At which order in the interaction does each density-matrix bound fail? Nitrosamine (H₂NNO), (8e, 7o)

The model geometry is planar Cs, with these bond lengths in Å: N1–N2 1.32; N2–O 1.20; N1–H1 1.02; N1–H2 1.01. Angles: O–N2–N1 115°, H1–N1–N2 120°, H2–N1–N2 118°. Dihedral: H1–N1–N2–O 0°. H is the Coulomb Hamiltonian of 8 electrons in the 7 active orbitals of a ¹A′ CASSCF/cc-pVDZ solution, with 8 inner orbitals (8 a′) kept full. The orbitals listed are the canonical Hartree–Fock orbitals of this H. This finite model is defined by its integrals in double precision, and its lower bounds say nothing about the continuum.

Orbitals (Cs labels; main atomic weights):
1 (a′): σ(N2–O); N2 2p 42%, O 2p 38%
2 (a′): σ(N1–N2); N2 2p 42%, N1 2p 32%
3 (a″): π(N1–N2, N2–O); N2 2p 42%, O 2p 33%
4 (a″): nonbonding π; N1 2p 63%, O 2p 36%
5 (a″): π*(N1–N2, N2–O); N2 2p 57%, O 2p 30%
6 (a′): σ*(N1–N2); N2 2p 30%, N1 2p 29%, N2 2s 19%
7 (a′): σ*(N2–O); N2 2p 41%, O 2p 31%

The determinant Φ with occupations |2222000⟩ lies at −184.8443 hartree. E is H's lowest singlet eigenvalue, in millihartree (mEh) from there, and −E will be called the correlation energy. Now let F be Φ's Fock operator and H(λ) = F + λ(H − F), with integrals again in double precision. E(λ) is its lowest singlet eigenvalue minus ⟨Φ|H(λ)|Φ⟩. How do the lower bounds on E(λ)/λ² depend on λ?

Energy bounds are rounded outwards (lower ones down, upper ones up). The gaps and percentages that follow come from the printed numbers.

⟨H⟩ is linear in the one- and two-electron density matrices (the moments), so its minimum under conditions that every state obeys is a lower bound, here certified in interval arithmetic. The minimizing moments are called the optimum. With annihilators a, occupations n = a†a and their total N, ⟨B†B⟩ ≥ 0 for any linear combination B of monomials aa (D), a†a† (Q) or a†a (G). For aaa (T1) or a†aa (T2), the three-electron terms cancel in ⟨B†B + BB†⟩ ≥ 0. The moments are spin-invariant, and obey the sum rules ⟨X(N − 8)⟩ = ⟨XS_z⟩ = 0 for X = 1 or a†a.

The orbital energies are −932, −831, −632, −426, 250, 723, 914 mEh. As λ → 0, E/λ² tends to the MP2 energy. In it, moving electrons i,j → a,b gives −c(x² + y² − xy)/Δ, with the repulsion integrals x = (i,a|j,b) and y = (i,b|j,a), the rise Δ in orbital energies, and c = 1, 2 or 4 orderings of the indices. The largest terms are:
2,3 → 5,7: (2,5|3,7) = −10 and (2,7|3,5) = −89, so −4×(10² + 89² − 10×89)/2627 = −10.9
3,3 → 5,5: (3,5|3,5) = 136, so −136²/1764 = −10.5
1,3 → 5,7: (1,5|3,7) = −14 and (1,7|3,5) = −89, so −4×(14² + 89² − 14×89)/2728 = −10.1
4,4 → 5,5: (4,5|4,5) = 113, so −113²/1352 = −9.4
1,4 → 5,7: (1,5|4,7) = 7 and (1,7|4,5) = 74, so −4×(7² + 74² − 7×74)/2522 = −7.9
1,3 → 5,6: (1,5|3,6) = 15 and (1,6|3,5) = 73, so −4×(15² + 73² − 15×73)/2537 = −7.0
2,4 → 5,6: (2,5|4,6) = −5 and (2,6|4,5) = −60, so −4×(5² + 60² − 5×60)/2230 = −6.0
From unrounded integrals, all terms add up to −101.24 (uncertified).

Bounds on E/λ², from above by the numerically exact full-CI state Ψ, with each gap as a share of that correlation energy. Pauli caps each spin orbital at one electron, and – was not solved.
λ | weight of Φ | upper | D+Pauli | DQ | DG | DQG | DQG+T1 | DQG+T1+T2
1/32 | 0.99996 | −101.672 | −106787 (104931%) | −395 (289%) | −108.48 (6.7%) | −105.02 (3.3%) | −102.168 (0.49%) | –
1/16 | 0.99983 | −102.111 | −54040 (52823%) | −397 (289%) | −109.01 (6.8%) | −105.48 (3.3%) | −102.607 (0.49%) | –
1/8 | 0.9993 | −103.0141 | −27641 (26732%) | −400 (288%) | −110.13 (6.9%) | −106.46 (3.3%) | −103.523 (0.49%) | −103.0154 (0.0013%)
1/4 | 0.9971 | −104.9278 | −14390 (13614%) | −407 (288%) | −112.66 (7.4%) | −108.60 (3.5%) | −105.514 (0.56%) | −104.9367 (0.0085%)
1/2 | 0.9872 | −109.2685 | −7667 (6917%) | −424 (288%) | −118.83 (8.8%) | −113.68 (4.0%) | −110.240 (0.89%) | −109.3326 (0.059%)
1 | 0.933 | −121.048 | −4172 (3347%) | −483 (299%) | −137.08 (13%) | −128.59 (6.2%) | −123.89 (2.3%) | −121.562 (0.42%)
2 | 0.345 | −178.83 | −2349 (1214%) | −867 (385%) | −224.2 (25%) | −198.73 (11%) | −190.40 (6.5%) | −183.64 (2.7%)
−1/2 | 0.9905 | −95.2528 | −11400 (11868%) | −389 (308%) | −102.25 (7.3%) | −99.09 (4.0%) | −96.286 (1.1%) | −95.2788 (0.027%)
−1 | 0.965 | −90.5762 | −6568 (7151%) | −437 (382%) | −100.10 (11%) | −96.79 (6.9%) | −92.82 (2.5%) | −90.7239 (0.16%)
seconds at λ = 1 | – | – | 0.1 | 0.2 | 0.3 | 0.4 | 0.5 | 3.4

If a gap in E goes as λᵖ, then doubling λ multiplies the gap in E/λ² by 2ᵖ⁻².
conditions | λ | p
D+Pauli | 1/32 to 1/16 | 2 + log₂(53937.889/106685.328) = 1.0
DQ | 1/32 to 1/16 | 2 + log₂(294.889/293.328) = 2.0
DG | 1/32 to 1/16 | 2 + log₂(6.899/6.808) = 2.0
DQG | 1/32 to 1/16 | 2 + log₂(3.369/3.348) = 2.0
DQG+T1 | 1/32 to 1/16 | 2 + log₂(0.496/0.496) = 2.0
DQG+T1+T2 | 1/4 to 1/2 | 2 + log₂(0.0641/0.0089) = 4.8
To judge by these couplings: D+Pauli fails already at first order; DQ, DG, DQG and DQG+T1 get the second-order (MP2) term wrong; DQG+T1+T2 has an error that falls much faster than λ².

An eigenvalue is the least value of a condition's mean square over B with coefficients of norm 1. These are uncertified, like the moments below (– if above −10⁻⁵).
λ | 1/8 | 1/4 | 1/2 | 1 | 2 | −1/2 | −1
G at the DQ optimum | −0.013 | −0.052 | −0.20 | −0.68 | −2.0 | −0.14 | −0.48
T1 at the DQG optimum | −0.00004 | −0.00017 | −0.00088 | −0.0059 | −0.044 | −0.00080 | −0.0025
T2 at the DQG optimum | −0.00007 | −0.00029 | −0.0013 | −0.0076 | −0.062 | −0.0013 | −0.0065

At λ = 1/4, the DQ optimum violates G, for example on orbital 6 [σ*(N1–N2)]. For B = a†₆↑a₆↓, B†B = (1−n₆↑)n₆↓ = n₆↓ − n₆↑n₆↓ has the mean 0.0003 in Ψ, but −0.0013 in that optimum.

At λ = 1/4, the DQG optimum violates T1, for example on orbitals 1 [σ(N2–O)], 2 [σ(N1–N2)], 6 [σ*(N1–N2)] and 7 [σ*(N2–O)]. Take B₁ = a₇↑a₁↓a₁↑ and B₂ = a₆↑a₂↑a₁↓ (braces are anticommutators).
rounded mean of | Ψ | DQG
{B₁†, B₁} = n₁↑n₁↓n₇↑ + (1−n₁↑)(1−n₁↓)(1−n₇↑) = 1 − n₁↑ − n₁↓ − n₇↑ + n₁↑n₁↓ + n₁↑n₇↑ + n₁↓n₇↑ | 0.00032 | 0.00043
{B₂†, B₂} = n₁↓n₂↑n₆↑ + (1−n₁↓)(1−n₂↑)(1−n₆↑) | 0.00021 | 0.00002
{B₁†, B₂} = −[n₁↓ + (1−n₁↓)]a†₁↑a†₇↑a₆↑a₂↑ = −a†₁↑a†₇↑a₆↑a₂↑ | −0.00022 | −0.00020
In the last column the cross term's size exceeds the Cauchy–Schwarz limit √(0.00043×0.00002) = 0.00009. For B = B₁ + 2B₂, ⟨B†B + BB†⟩ = 0.00043 + 4×0.00002 − 4×0.00020 = −0.00029, against 0.00028 in Ψ.

At λ = 1/4, the DQG optimum violates T2, for example on orbitals 2 [σ(N1–N2)], 6 [σ*(N1–N2)] and 7 [σ*(N2–O)]. Take B₁ = a†₆↓a₇↑a₂↑ and B₂ = a†₆↓a₆↑a₂↑.
rounded mean of | Ψ | DQG
{B₁†, B₁} = n₂↑(1−n₆↓)n₇↑ + (1−n₂↑)n₆↓(1−n₇↑) = n₆↓ − n₂↑n₆↓ + n₂↑n₇↑ − n₆↓n₇↑ | 0.00052 | 0.00029
{B₂†, B₂} = n₂↑n₆↑(1−n₆↓) + (1−n₂↑)(1−n₆↑)n₆↓ | 0.00016 | 0.00005
{B₁†, B₂} = [n₂↑(1−n₆↓) − (1−n₂↑)n₆↓]a†₇↑a₆↑ = (n₂↑ − n₆↓)a†₇↑a₆↑ | −0.00024 | −0.00019
In the last column the cross term's size exceeds the Cauchy–Schwarz limit √(0.00029×0.00005) = 0.00012. For B = B₁ + 2B₂, ⟨B†B + BB†⟩ = 0.00029 + 4×0.00005 − 4×0.00019 = −0.00027, against 0.00020 in Ψ.

At λ = 2, the DQ optimum violates G, for example on orbitals 1 [σ(N2–O)], 4 [nonbonding π] and 6 [σ*(N1–N2)]. Take B₁ = a†₄↑a₆↓ and B₂ = a†₄↑a₁↓.
rounded mean of | Ψ | DQ
B₁†B₁ = (1−n₄↑)n₆↓ = n₆↓ − n₄↑n₆↓ | 0.036 | 0.005
B₂†B₂ = n₁↓(1−n₄↑) = n₁↓ − n₁↓n₄↑ | 0.314 | −0.186
B₁†B₂ = (1 − n₄↑)a†₆↓a₁↓ | 0.034 | 0.576
The last column's −0.186 for B₂ is already impossible, and the cross term makes it worse. For B = B₁ − B₂, ⟨B†B⟩ = 0.005 − 0.186 − 2×0.576 = −1.333, against 0.282 in Ψ.

At λ = −1, the DG optimum violates Q, for example on orbitals 2 [σ(N1–N2)], 6 [σ*(N1–N2)] and 7 [σ*(N2–O)]. Take B₁ = a†₆↑a†₆↓, B₂ = a†₇↑a†₇↓ and B₃ = a†₂↑a†₂↓.
rounded mean of | Ψ | DG
B₁†B₁ = (1−n₆↑)(1−n₆↓) = 1 − n₆↑ − n₆↓ + n₆↑n₆↓ | 0.9900 | 0.9881
B₂†B₂ = (1−n₇↑)(1−n₇↓) = 1 − n₇↑ − n₇↓ + n₇↑n₇↓ | 0.9855 | 0.9831
B₃†B₃ = (1−n₂↑)(1−n₂↓) = 1 − n₂↑ − n₂↓ + n₂↑n₂↓ | 0.0022 | 0.0031
B₁†B₂ = a₆↓a₆↑a†₇↑a†₇↓ = a†₇↑a†₇↓a₆↓a₆↑ | 0.0009 | 0.0036
B₁†B₃ = a₆↓a₆↑a†₂↑a†₂↓ = a†₂↑a†₂↓a₆↓a₆↑ | 0.0347 | 0.0440
B₂†B₃ = a₇↓a₇↑a†₂↑a†₂↓ = a†₂↑a†₂↓a₇↓a₇↑ | 0.0261 | 0.0570
For B = B₁ + B₂ − 15B₃, the last column gives ⟨B†B⟩ = 0.9881 + 0.9831 + 225×0.0031 + 2×0.0036 − 30×0.0440 − 30×0.0570 = −0.3541, against 0.6483 in Ψ.

The DQ gap is 23 times the DG gap with repulsion (λ = 1), and 36 times it with attraction (λ = −1).